Inner projections for two particles on a 3-sphere, with dipolar repulsion

Two spin-½ fermions on the surface of a 3-sphere in ℝ⁴ have H = −½(∇₁² + ∇₂²) + V, with V = 30/r³ along the chord r, for unit radius. E is the lowest level of symmetry ¹Fᵉ, whose states are functions of r times (ζ₁z₂ − ζ₂z₁)(ζ₁² − ζ₂²), with ζ = x + iy.

Bounds are rounded outwards (lower ones down, upper ones up). Gaps come from the printed numbers.

Write the state as f(r) times the free state with orbital momenta 1 and 3. On f, H = 9 + K + V, and means ⟨…⟩ have the weight r⁶(4 − r²)^(5/2) on [0, 2]. Here Krᵏ = ¼k(k + 12) rᵏ − k(k + 5) rᵏ⁻², so Kr = −6/r + (13/4)r and Kr² = −14 + 7r². Its levels are 0, 7, 16, 27, … ⟨Krᵏ⟩ = 0 and ⟨r⟩ = μ = (65536/15015)/π ≈ 1.389328 give ⟨r⁻¹⟩ = (13/24)μ, ⟨r²⟩ = 2, ⟨r³⟩ = (32/15)μ, ⟨r⁴⟩ = 9/2, ⟨r⁵⟩ = (256/51)μ, ⟨r⁶⟩ = 11 and ⟨r⁷⟩ = (4096/323)μ.

Schwarz's inequality gives V ≥ |g⟩⟨g|/⟨g²/V⟩ for any g. Choosing g = (K − ε)f makes this weaker repulsion solvable: it lifts as many of K's levels above ε as the quadratic form G = ⟨fg⟩ + ⟨g²/V⟩ has negative directions. Try f = 1, with Kf = 0 and 1/V = r³/30:
⟨r³f²⟩ = ⟨r³⟩ = (32/15)μ.
So G ≈ 0.098797ε² − ε, negative from 0 to 10.122. K's next level is 7, so this proves only E − 9 ≥ 7.

At ε = 9.434, two levels must be lifted:
f = 1 + 0.5525r − 0.766r²
g = −3.315/r + 1.29 − 3.41666r + 1.864444r²
⟨fg⟩ ≈ −0.9044
⟨g²/V⟩ ≈ 0.3666;
f = 1 − 2.7r + 1.937r²
g = 16.2/r − 36.552 + 16.6968r − 4.714658r²
⟨fg⟩ ≈ ⟨16.2/r − 80.292 + 146.7666r − 120.59724r² + 45.071278r³ − 9.1322925r⁴⟩ ≈ −12.8968
⟨g²/V⟩ ≈ ⟨8.748r − 39.47616r² + 62.567501r³ − 45.778593r⁴ + 20.78145r⁵ − 5.2479801r⁶ + 0.74093334r⁷⟩ ≈ 12.8951.
G ≈ [[−0.5378, −0.000187], [−0.000187, −0.0017]] is negative definite, so E − 9 ≥ 9.434. Bazley's projection on 1, 2, 4, 8 and 16 of K's eigenfunctions gives 7.000, 9.385, 9.44043, 9.44071973 and 9.440720105.

Building f from the first n of 1, r, r², …, with Rayleigh–Ritz in the same, encloses E − 9. Gaps are relative to V's shift of this level, about 9.44.
n | lower | upper | gap | time
2 | 9.21 | 10.05 | 8.9% | 10 ms
3 | 9.434 | 9.455 | 0.22% | 10 ms
4 | 9.44057 | 9.44094 | 0.0039% | 20 ms
6 | 9.4407197 | 9.4407218 | 2.2×10⁻⁵% | 20 ms
8 | 9.440720060 | 9.440720144 | 8.9×10⁻⁷% | 30 ms
So, with Bazley's lower bound, 18.440720105 ≤ E ≤ 18.440720144.